The anatomy of a DQG certificate for TiCl₄, (10e, 11o)

The model geometry is Td, with these bond lengths in Å: each Ti–Cl 2.17. H is the Coulomb Hamiltonian of 10 electrons in the 11 natural orbitals of a ¹A₁ CASSCF/def2-SVP solution, with 40 inner orbitals (17 a₁, 3 a₂, 10 b₁, 10 b₂) kept full. This finite model is defined by its integrals in double precision, and its lower bounds say nothing about the continuum.

Orbitals (C2v labels; main atomic weights; outer means beyond the valence shells):
1 (a₁), 2 (a₂): π(Ti–Cl); Cl 3p 84%, Ti 3d 16%
3 (a₁): σ(Ti–Cl); Cl 3p 76%, Ti 3d 24%
4 (b₁): σ(Ti–Cl1, Ti–Cl2); Cl1/Cl2 3p 66%, Ti 3d 24%
5 (b₂): σ(Ti–Cl3, Ti–Cl4); Cl3/Cl4 3p 66%, Ti 3d 24%
6 (a₁): σ*(Ti–Cl); Ti 3d 71%, Cl 3p 23%
7 (b₁): σ*(Ti–Cl1, Ti–Cl2); Ti 3d 71%, Cl1/Cl2 3p 19%
8 (b₂): σ*(Ti–Cl3, Ti–Cl4); Ti 3d 71%, Cl3/Cl4 3p 19%
9 (a₁), 10 (a₂): π*(Ti–Cl); Ti 3d 83%, Cl 3p 16%
11 (a₁): partly outer Ti s

The determinant Φ with occupations |22222000000⟩ lies at −2685.9446 hartree. E is H's lowest singlet eigenvalue, in millihartree (mEh) from there, and −E will be called the correlation energy. Which spin and symmetry blocks of the D, Q and G conditions carry the lower bound, and which squares hold its slack?

Energy bounds are rounded outwards (lower ones down, upper ones up). The gaps and percentages that follow come from the printed numbers, except the channels' shares in Φ and Ψ, which are rounded to add up to 100%.

⟨H⟩ is linear in the one- and two-electron density matrices (the moments), so its minimum under conditions that every state obeys is a lower bound, here certified in interval arithmetic. The minimizing moments are called the optimum. With annihilators a, occupations n = a†a and their total N, ⟨B†B⟩ ≥ 0 for any linear combination B of monomials aa (D), a†a† (Q) or a†a (G). The moments are spin-invariant, and obey the sum rules ⟨X(N − 10)⟩ = ⟨XS_z⟩ = 0 for X = 1 or a†a. So the 10 electrons form 15 singlet and 30 triplet pairs, and the 12 holes 21 and 45. The singlet operators are P(p,q) = (a_p↑a_q↓ + a_q↑a_p↓)/√2, P(p,p) = a_p↑a_p↓ and C(p,q) = (a†_p↑a_q↑ + a†_p↓a_q↓)/√2, and the triplets are represented by R(p,q) = a_p↑a_q↑ and M(p,q) = a†_p↑a_q↓. Each condition thus splits into a singlet and a triplet channel, which are matrices with a row for each operator.

Full CI (15,456 ¹A₁ functions) gives a state Ψ with the leading weights |22222000000⟩ 0.918, |22112110000⟩ 0.0069, |22121101000⟩ 0.0069, |21122100010⟩ 0.0057, |12212010100⟩ 0.0053, |12221001100⟩ 0.0053 and occupations 1.974, 1.974, 1.960, 1.960, 1.960, 0.039, 0.039, 0.039, 0.026, 0.026, 0.003. Ψ proves E ≤ −92.74 and is numerically exact, so a lower bound's gap to that is its own slack. DQG gives E ≥ −97.96 in 1.5 s, a gap of 5.22 mEh, or 5.6% of the correlation energy.

The multipliers found write H − L = Σ w B†B, with L the bound and w ≥ 0 in mEh, up to the sum rules and the spin average. So in Φ the squares add up to −L = 97.96 mEh. These are the largest, with the leading terms of each normalized B (all such details are uncertified).
block | terms of B that annihilate Φ | its other terms | w | ⟨B†B⟩ in Φ | product
G singlet A₁ | 0.35 C(3,6) + 0.35 C(4,7) − 0.35 C(5,8) + … | 0.11 C(6,3) + 0.11 C(7,4) − 0.11 C(8,5) − 0.10 C(9,1) − 0.10 C(10,2) + … | 1293 | 0.059 | 76.3
G triplet A₁ | 0.47 M(3,6) + 0.47 M(4,7) − 0.47 M(5,8) + … | −0.05 M(6,3) − 0.05 M(7,4) + 0.05 M(8,5) + 0.02 M(9,1) + 0.02 M(10,2) | 343 | 0.0093 | 3.19
That is 81% of the sum.

In Ψ they add up to the gap, and the bound would be exact if every B annihilated Ψ. These are the largest there.
block | terms of B that annihilate Φ | its other terms | w | ⟨B†B⟩ in Ψ | product
G singlet A₁ | 0.35 C(3,6) + 0.35 C(4,7) − 0.35 C(5,8) + … | 0.11 C(6,3) + 0.11 C(7,4) − 0.11 C(8,5) − 0.10 C(9,1) − 0.10 C(10,2) + … | 1293 | 0.00095 | 1.23
G singlet B₁ | 0.68 C(4,11) + 0.42 C(3,7) + 0.42 C(4,6) + … | 0.03 C(11,4) + 0.02 C(8,2) + 0.02 C(10,5) + 0.02 C(6,4) + 0.02 C(7,3) + … | 369 | 0.00066 | 0.244
G singlet A₁ | 0.68 C(3,11) + 0.42 C(4,7) + 0.42 C(5,8) + … | 0.10 C(4,4) − 0.10 C(5,5) + 0.03 C(11,3) − 0.03 C(6,1) + 0.02 C(9,3) + … | 369 | 0.00066 | 0.244
G singlet B₂ | 0.68 C(5,11) + 0.42 C(3,8) − 0.42 C(5,6) + … | 0.03 C(11,5) − 0.02 C(7,2) + 0.02 C(10,4) − 0.02 C(6,5) + 0.02 C(8,3) + … | 369 | 0.00066 | 0.244
That is 38% of the sum.

Each channel's share of those two sums, over all its squares before rounding, and the bound without it:
channel | rows | in Φ | in Ψ | E ≥ without it | factor on the gap
D singlet | 66 | 5% | 9% | −101.23 | ×1.63
D triplet | 55 | 1% | 12% | −99.70 | ×1.33
Q singlet | 66 | 2% | 3% | −99.01 | ×1.20
Q triplet | 55 | 1% | 2% | −98.19 | ×1.04
G singlet | 121 | 83% | 64% | −911 | ×157
G triplet | 121 | 8% | 10% | −100.90 | ×1.56

Without the G singlet, the optimum violates G, for example on orbitals 3 [σ(Ti–Cl)], 4 [σ(Ti–Cl1, Ti–Cl2)], 5 [σ(Ti–Cl3, Ti–Cl4)], 6 [σ*(Ti–Cl)], 7 [σ*(Ti–Cl1, Ti–Cl2)] and 8 [σ*(Ti–Cl3, Ti–Cl4)]. Take B₁ = a†₆↑a₃↑, B₂ = a†₈↑a₅↑ and B₃ = a†₄↑a₇↑.
rounded mean of | Ψ | optimum
B₁†B₁ = n₃↑(1−n₆↑) = n₃↑ − n₃↑n₆↑ | 0.978 | 0.789
B₂†B₂ = n₅↑(1−n₈↑) = n₅↑ − n₅↑n₈↑ | 0.979 | 0.789
B₃†B₃ = (1−n₄↑)n₇↑ = n₇↑ − n₄↑n₇↑ | 0.018 | 0.211
B₁†B₂ = a†₃↑a₆↑a†₈↑a₅↑ = −a†₃↑a†₈↑a₆↑a₅↑ | −0.016 | −0.069
B₁†B₃ = a†₃↑a₆↑a†₄↑a₇↑ = a†₃↑a†₄↑a₇↑a₆↑ | −0.032 | −0.319
B₂†B₃ = a†₅↑a₈↑a†₄↑a₇↑ = a†₄↑a†₅↑a₈↑a₇↑ | 0.032 | 0.319
For B = B₁ − B₂ + 3B₃, the last column gives ⟨B†B⟩ = 0.789 + 0.789 + 9×0.211 + 2×0.069 − 6×0.319 − 6×0.319 = −0.213, against 1.767 in Ψ.

Without the D singlet, the optimum violates D, for example on orbitals 3 [σ(Ti–Cl)] and 6 [σ*(Ti–Cl)]. Take B₁ = a₃↓a₃↑ and B₂ = a₆↓a₆↑.
rounded mean of | Ψ | optimum
B₁†B₁ = n₃↑n₃↓ | 0.965 | 0.963
B₂†B₂ = n₆↑n₆↓ | 0.005 | 0.001
B₁†B₂ = a†₃↑a†₃↓a₆↓a₆↑ | −0.057 | −0.072
In the last column the cross term's size exceeds the Cauchy–Schwarz limit √(0.963×0.001) = 0.031. For B = B₁ + 9B₂, ⟨B†B⟩ = 0.963 + 81×0.001 − 18×0.072 = −0.252, against 0.344 in Ψ.

Without the G triplet, the optimum violates G, for example on orbitals 5 [σ(Ti–Cl3, Ti–Cl4)] and 8 [σ*(Ti–Cl3, Ti–Cl4)]. Take B₁ = a†₈↑a₈↓ and B₂ = a†₅↑a₅↓.
rounded mean of | Ψ | optimum
B₁†B₁ = (1−n₈↑)n₈↓ = n₈↓ − n₈↑n₈↓ | 0.0136 | 0.0130
B₂†B₂ = (1−n₅↑)n₅↓ = n₅↓ − n₅↑n₅↓ | 0.0137 | 0.0119
B₁†B₂ = a†₈↓a₈↑a†₅↑a₅↓ = a†₅↑a†₈↓a₈↑a₅↓ | −0.0120 | −0.0132
In the last column the cross term's size exceeds the Cauchy–Schwarz limit √(0.0130×0.0119) = 0.0124. For B = B₁ + B₂, ⟨B†B⟩ = 0.0130 + 0.0119 − 2×0.0132 = −0.0015, against 0.0033 in Ψ.

Without the D triplet, the optimum violates D, for example on orbitals 2 [π(Ti–Cl)], 3 [σ(Ti–Cl)], 6 [σ*(Ti–Cl)] and 10 [π*(Ti–Cl)]. Take B₁ = a₃↑a₂↑ and B₂ = a₁₀↑a₆↑.
rounded mean of | Ψ | optimum
B₁†B₁ = n₂↑n₃↑ | 0.9691 | 0.9662
B₂†B₂ = n₆↑n₁₀↑ | 0.0021 | 0.0006
B₁†B₂ = a†₂↑a†₃↑a₁₀↑a₆↑ | −0.0356 | −0.0428
In the last column the cross term's size exceeds the Cauchy–Schwarz limit √(0.9662×0.0006) = 0.0241. For B = B₁ + 15B₂, ⟨B†B⟩ = 0.9662 + 225×0.0006 − 30×0.0428 = −0.1828, against 0.3736 in Ψ.

Without the Q singlet, the optimum violates Q, for example on orbitals 2 [π(Ti–Cl)], 4 [σ(Ti–Cl1, Ti–Cl2)] and 7 [σ*(Ti–Cl1, Ti–Cl2)]. Take B₁ = a†₇↑a†₇↓, B₂ = a†₄↑a†₄↓ and B₃ = a†₂↑a†₂↓.
rounded mean of | Ψ | optimum
B₁†B₁ = (1−n₇↑)(1−n₇↓) = 1 − n₇↑ − n₇↓ + n₇↑n₇↓ | 0.9670 | 0.9642
B₂†B₂ = (1−n₄↑)(1−n₄↓) = 1 − n₄↑ − n₄↓ + n₄↑n₄↓ | 0.0062 | 0.0060
B₃†B₃ = (1−n₂↑)(1−n₂↓) = 1 − n₂↑ − n₂↓ + n₂↑n₂↓ | 0.0021 | 0.0015
B₁†B₂ = a₇↓a₇↑a†₄↑a†₄↓ = a†₄↑a†₄↓a₇↓a₇↑ | −0.0654 | −0.0734
B₁†B₃ = a₇↓a₇↑a†₂↑a†₂↓ = a†₂↑a†₂↓a₇↓a₇↑ | −0.0048 | −0.0129
B₂†B₃ = a₄↓a₄↑a†₂↑a†₂↓ = a†₂↑a†₂↓a₄↓a₄↑ | 0.0008 | −0.0012
For B = B₁ + 9B₂ + 7B₃, the last column gives ⟨B†B⟩ = 0.9642 + 81×0.0060 + 49×0.0015 − 18×0.0734 − 14×0.0129 − 126×0.0012 = −0.1293, against 0.4285 in Ψ.

Dropping a single symmetry block of G gives these lower bounds, and factors on the gap.
symmetry | rows | singlet | triplet
A₁ | 37 | −911 (×157) | −99.88 (×1.37)
A₂ | 28 | −99.08 (×1.21) | −98.18 (×1.04)
B₁ | 28 | −104.66 (×2.28) | −98.52 (×1.11)
B₂ | 28 | −104.66 (×2.28) | −98.52 (×1.11)